Stability against breakup of an exciton on a neutral double donor with hole mass 1.5 and electron masses 1.5, 1.5 and 1

Five point charges move in continuous three-dimensional space, with H = Σ pᵢ²/2mᵢ + Σᵢ<ⱼ qᵢqⱼ/rᵢⱼ and ħ = 1. Particles 1 to 5 have charges +2, +1, −1, −1, −1 and masses ∞, 1.5, 1.5, 1.5, 1. E is the bottom of the spectrum, with identical particles symmetric in space. Labels such as 13 name groups of particles. Is there a bound state, and by how much?

All bounds are rounded outwards (lower ones down, upper ones up). Percentages come from the printed numbers and, except the first trial function's, are rounded down.

By the HVZ theorem the continuum starts at the lowest breakup into two fragments. A trial energy proves binding only against lower bounds on those. A fragment with no attraction counts as 0, and a pair with attraction −g/r and ν = 1/mᵢ + 1/mⱼ has −g²/(2ν). Triples are bounded below by a verified local energy (Barta) or by their pairs, and quadruples by a splitting into triples. Upper bounds come from Gaussians or from their own breakups. Rounded outwards:
13, 14: g = 2, ν = 2/3, energy −3
15: g = 2, ν = 1, energy −2
23, 24: g = 1, ν = 4/3, energy −0.375
25: g = 1, ν = 5/3, energy −0.3
123, 124: [−3.0055, −3.0000], not shown to be below its pair 13
125: [−2.0031, −2.0000], not shown to be below its pair 15
134: [−4.3657, −4.3555], at least 45% below its pair 13
135, 145: [−3.7259, −3.7166], at least 23% below its pair 13
234: [−0.3957, −0.3930], at least 4.8% below its pair 23
235, 245: [−0.3762, −0.3750], not shown to be below its pair 23
1234: [−4.4029, −4.3555]
1235, 1245: [−3.7525, −3.7167]
1345: [−4.4383, −4.3555]
2345: [−0.5266, −0.3930]

The breakups, up to symmetry, are:
fragments | their charges | energy
134 + 25 | 0, 0 | [−4.6657, −4.6555]
1345 + 2 | −1, +1 | [−4.4383, −4.3555]
1234 + 5 | +1, −1 | [−4.4029, −4.3555]
135 + 24 | 0, 0 | [−4.1009, −4.0916]
1235 + 4 | +1, −1 | [−3.7525, −3.7167]
235 + 14 | −1, +1 | [−3.3762, −3.3750]
123 + 45 | +2, −2 | [−3.0055, −3.0000]
234 + 15 | −1, +1 | [−2.3957, −2.3930]
125 + 34 | +2, −2 | [−2.0031, −2.0000]
2345 + 1 | −2, +2 | [−0.5266, −0.3930]
345 + 12 | −3, +3 | 0
The lowest is 134 + 25.

A first trial function is exp(−Σ aᵢⱼrᵢⱼ²), with a₁₃ = a₁₄ = 1.7, a₁₅ = 0.0076, a₂₃ = a₂₄ = 0.0015, a₂₅ = 0.10 and the rest zero. Its kinetic energy is (3/2)Σaν ≈ (3/2)(2 × 1.7 × 2/3 + 0.0076 × 1 + 2 × 0.0015 × 4/3 + 0.10 × 5/3) ≈ 3.67. Each ⟨1/r⟩ is √(8/(πΩ)), where Ω is the pair's resistance in a network of conductances aᵢⱼ: Ω₁₂ = 99.40, Ω₁₃ = Ω₁₄ = 0.5878, Ω₁₅ = 95.15, Ω₂₃ = Ω₂₄ = 99.81, Ω₂₅ = 9.790, Ω₃₄ = 1.175, Ω₃₅ = Ω₄₅ = 95.57. The potential energy is 2 × 0.1601 − 4 × 2.081 − 2 × 0.1636 − 2 × 0.1597 − 0.5100 + 1.472 + 2 × 0.1632 ≈ −7.36. The total, about −3.69, is 21% short of −4.6657.

Sums of such Gaussians, symmetrized and with every aᵢⱼ locally optimized as a random search adds terms, under a growing cap on their widths, give in ball arithmetic the upper bounds U. Margins are relative, and rounded down.
Gaussians | U | margin below −4.6657 | below −4.6555 (no proof) | seconds
1 | −4.10 | −12.2% | −12.0% | 0.09
4 | −4.57 | −2.06% | −1.84% | 0.4
12 | −4.64 | −0.551% | −0.333% | 1.3
35 | −4.6547 | −0.236% | −0.0172% | 3.0
100 | −4.6555 | −0.219% | 0% | 7.7
300 | −4.6650 | −0.0151% | 0.204% | 31

The best U is 0.0095 below the fragments' own upper bound, but two upper bounds prove nothing. Binding stays unproved until 134 + 25 can be shown to lie above −4.6650. A separate splitting of H into triples gives E ≥ −5.232, so the binding energy is at most 0.577.

In the last trial state (⟨1/r⟩ is rounded so as to raise the energy, and ⟨r⟩ is uncertified):
pairs | qᵢqⱼ | ⟨1/r⟩ | ⟨r⟩ | ⟨r⟩ of the pair alone
12 | +2 | 0.40218 | 3.58 | –
13, 14 | −2 | 2.4772 | 0.643 | 0.500
15 | −2 | 0.55936 | 3.41 | 0.750
23, 24 | −1 | 0.40926 | 3.63 | 2.00
25 | −1 | 0.60219 | 2.44 | 2.50
34 | +1 | 1.3775 | 0.984 | –
35, 45 | +1 | 0.46839 | 3.53 | –